The transverse-field Ising model on an 8-site fragment of the face-centred cubic lattice, at Γ = 4

With Pauli matrices on 8 sites, H = C − Γ Σ Xᵢ and C = Σ J ZᵢZⱼ over 12 bonds:
J = 1 on 1–2, 1–3, 2–3, 2–4, 3–6, 4–5, 4–6, 4–7, 5–7, 6–7, 6–8, 7–8
Bound the lowest energy E₀.

Bounds are rounded outwards (lower ones down, upper ones up), and the values g(b) are rounded down before they are summed. Errors come from the printed bounds.

C is least, −6, in 16 configurations, such as {2,5,6} down, which frustrates 1–3, 4–7, 7–8. So −6 − 8×4 = −38 ≤ E₀ ≤ −32, the energy with every X = 1. Give each site half of its bonds' energy, of size at most ½Σ|J|. Xᵢ anticommutes with that, so E₀ ≥ −3×√(4² + 1²) − 2×√(4² + 1.5²) − 3×√(4² + 2²) ≥ −34.330.

No off-diagonal element is positive, so E₀ ≥ min Hψ/ψ over configurations, for any ψ > 0 (Barta). Take ψ = r^(C/2) with r = 0.892. If flipping site i raises C by 2bᵢ, then Hψ/ψ = Σ g(bᵢ) with g(b) = −b/2 − 4×0.892ᵇ, which is at least −4.533 at b = 4, −4.339 at 3, −4.183 at 2, −4.068 at 1, −4 at 0, −3.985 at −1, −4.028 at −2, −4.136 at −3, −4.319 at −4. The worst configuration at each value of C:
C | configurations | down spins of the worst | Hψ/ψ
−6 | 16 | {2,5,6} | g(4) + g(3) + 2g(2) + g(1) + 3g(0) ≥ −33.306
−4 | 26 | {1,5,6} | g(4) + 2g(2) + g(1) + 3g(0) + g(−1) ≥ −32.952
−2 | 72 | {3,4} | g(4) + g(3) + g(1) + 3g(0) + 2g(−2) ≥ −32.996
0 | 56 | {5,6} | g(4) + g(2) + 3g(0) + g(−1) + g(−2) + g(−3) ≥ −32.865
2 | 32 | {2,5} | g(3) + g(2) + 2g(0) + g(−1) + 2g(−2) + g(−4) ≥ −32.882
4 | 36 | {7} | g(4) + 2g(0) + 3g(−2) + 2g(−3) ≥ −32.889
6 | 8 | {2} | g(3) + g(0) + g(−1) + 3g(−2) + 2g(−4) ≥ −33.046
8 | 8 | {1} | g(2) + 2g(−1) + 2g(−2) + 3g(−4) ≥ −33.166
12 | 2 | {} | 3g(−2) + 2g(−3) + 3g(−4) ≥ −33.313
So Barta's bound is E₀ ≥ −33.313.

The eigenvector certifies −32.67660 ≤ E₀ ≤ −32.67659. It has mean X ≈ 0.98, and weight ≈ 0.12 on the 16 minima of C. Optimized Barta and Rayleigh bounds, with sizes counted after symmetry, and errors from that upper end relative to the 0.67659 that it gains below −32:
  log ψ ∝ C (1 parameter): −33.306 (93%) and −32.6716 (0.74%)
  a weight per bond (7 parameters): −33.152 (70%) and −32.6728 (0.56%)
  + ZᵢZⱼ at distance 2 (13 parameters): −32.733 (8.3%) and −32.67653 (<0.01%)
  + all ZᵢZⱼ (16 parameters): −32.704 (4.1%) and −32.67657 (<0.01%)
  + any function of each bᵢ (21 parameters): −32.6825 (0.87%) and −32.67659 (<0.01%)
Minimizing ⟨H⟩ subject only to ⟨O†O⟩ ≥ 0 needs no enumeration. It gives −32.6866 (1.5%; 53 moments) with O spanned by 1 and single Paulis, −32.6866 (1.5%; 110 moments) with bond ZZ too and −32.67662 (<0.01%; 619 moments, 0.4 s) with all bond strings.

The two simple lower bounds at other fields, each retuned, with wC shared out among the sites and the rest bounded by C's minimum:
Γ | w | anticommutation ≥ | r | Barta ≥ | E₀ ≤
0.25 | 0.1 | −7.76 | 0.501 | −7.05 | −6.75
1 | 0.35 | −13.00 | 0.711 | −11.34 | −10.31
3 | 1 | −27.02 | 0.863 | −25.65 | −24.87
10 | 1 | −80.97 | 0.9528 | −80.58 | −80.28